Is there a gap in a qubit chain with the move 0111 ↔ 1110?

Each site of an infinite chain has the states |0⟩, |1⟩, and H = Σhᵢ, where hᵢ acts on 4 consecutive sites as P₁ + P₂, with orthogonal projectors on
P₁: |0111⟩ − 2|1110⟩
P₂: |0001⟩
Bound Δ, the infimum of the positive spectrum over all finite defects and domain walls between zero-energy states.

All bounds are rounded outwards (lower ones down, upper ones up). The percentage width comes from the printed bounds, as does the percentage after “at least”, which is rounded down.

The moves conserve the count N(1). Up to period 3, the repeating patterns on which no term acts are 0, 1, 01, 001 and 011.

Upper bounds. H maps a finite defect in such patterns only to other shapes and positions of it, and any positive level among these is at least Δ (z is the Bloch phase per step, tried at ±1). A search of hundreds of defects for low levels gave these examples:
- …000 111 000… only hops, in steps of 1. On it 5H = 10 − 2z − 2z⁻¹. At z = 1 this is 6/5.
- …000 1 000… cannot move. On it H = 1.
- …111 0 111… only hops, in steps of 3. On it 5H = 5 − 2z − 2z⁻¹. At z = 1 this is 1/5.

On 5 sites, h₁+h₂ splits the strings on which it acts into connected classes:
00001 (and 3 more with this spectrum): 1
00111 01110 11100: [[1,−2,0], [−2,5,−2], [0,−2,4]]/5, eigenvalues 0, 3/5, 7/5
01111 11101 (and 1 more with this spectrum): [[1,−2], [−2,4]]/5, eigenvalues 0, 1

On 7 sites, h₁+h₂+h₃+h₄ has these classes:
0000001 (and 26 more with this spectrum): 1
0000111 0001110 0011100 0111000 1110000: [[6,−2,0,0,0], [−2,10,−2,0,0], [0,−2,5,−2,0], [0,0,−2,5,−2], [0,0,0,−2,4]]/5, characteristic polynomial (5x − 4)(125x⁴ − 650x³ + 1145x² − 784x + 160), eigenvalues 0.349, 4/5, 1.08, 1.49, …
0001111 0011101 0111001 1110001: [[6,−2,0,0], [−2,5,−2,0], [0,−2,5,−2], [0,0,−2,9]]/5, characteristic polynomial (x − 1)(x − 2)(25x² − 50x + 17), eigenvalues (5 − 2√2)/5, 1, (5 + 2√2)/5, 2
0010111 0011110 0111010 1110010 (and 1 more with this spectrum): [[1,−2,0,0], [−2,5,−2,0], [0,−2,5,−2], [0,0,−2,4]]/5, characteristic polynomial x(x − 1)(25x² − 50x + 17), eigenvalues 0, (5 − 2√2)/5, 1, (5 + 2√2)/5
0011111 0111011 1110011 (and 6 more with this spectrum): [[1,−2,0], [−2,5,−2], [0,−2,4]]/5, eigenvalues 0, 3/5, 7/5
1000111 1001110 1011100 1111000: [[6,−2,0,0], [−2,5,−2,0], [0,−2,5,−2], [0,0,−2,4]]/5, characteristic polynomial 125x⁴ − 500x³ + 685x² − 370x + 64, eigenvalues 0.330, 0.733, 1.27, 1.67
1011111 1111011 (and 1 more with this spectrum): [[1,−2], [−2,4]]/5, eigenvalues 0, 1

Lower bounds. Let εₘ be the least nonzero level of m consecutive terms with open ends. Terms more than 3 apart commute, so their products are ≥ 0, and ‖h‖ ≤ 1. Squaring the block and adding its translates, as Knabe did, then gives Δ ≥ (mεₘ − 3²)/(m − 3), which no length below makes positive. More flexibly, a semidefinite program makes Σᵢⱼhᵢhⱼ/(m − |i − j|) − γΣhᵢ/m + Y⊗1 − 1⊗Y ≥ 0 on the block, where Y acts on the excited states of m − 1 terms, within each class of strings that they connect. Over all translates Y cancels and only distant products are missing, so H² ≥ γH and Δ ≥ γ.
m | largest matrix | εₘ ≥ | in the class of | unknowns in Y | γ | seconds
4 | 5 | 0.3301 | 1000111 | 33 | 0.171 | 0.2
5 | 6 | 0.2920 | 01000111 | 97 | 0.181 | 0.4
6 | 10 | 0.2687 | 001000111 | 267 | 0.1960 | 1
7 | 15 | 0.2687 | 0011000111 | 711 | 0.19920 | 3
8 | 21 | 0.2533 | 00101000111 | 1836 | 0.19956 | 9
9 | 28 | 0.2426 | 001001000111 | – | not run | 0.5

What mattered at m = 8. Each version of that inequality is limited by a worst block state (uncertified), whose products at distance 0, 1, … add up to about the best γ, in units of its energy. With Y = 0 it has 13, 16, ≈0, 21, 21, ≈0, 16, 13% of its energy on successive terms (averaged over degenerate states), whereas Y forces equal shares.
version | % of its energy in the leading parts of h | products by distance | γ
Y = 0 | P₁: 100 | 1.0000, −0.1346, ≈0, −0.8332, ≈0, ≈0, ≈0, ≈0 | 0.0321
no products beyond distance 3 | P₁: 93, P₂: 7 | 1.000, −0.091, −0.102, −0.614 | 0.1933
full | P₁: 98, P₂: 2 | 1.000, −0.033, −0.039, −0.729, ≈0, 0.001, 0.0001, ≈0 | 0.19956

So 0.19956 ≤ Δ ≤ 1/5, a width of 0.22% of the upper bound. The level ε₉ exceeds Δ by at least 21%.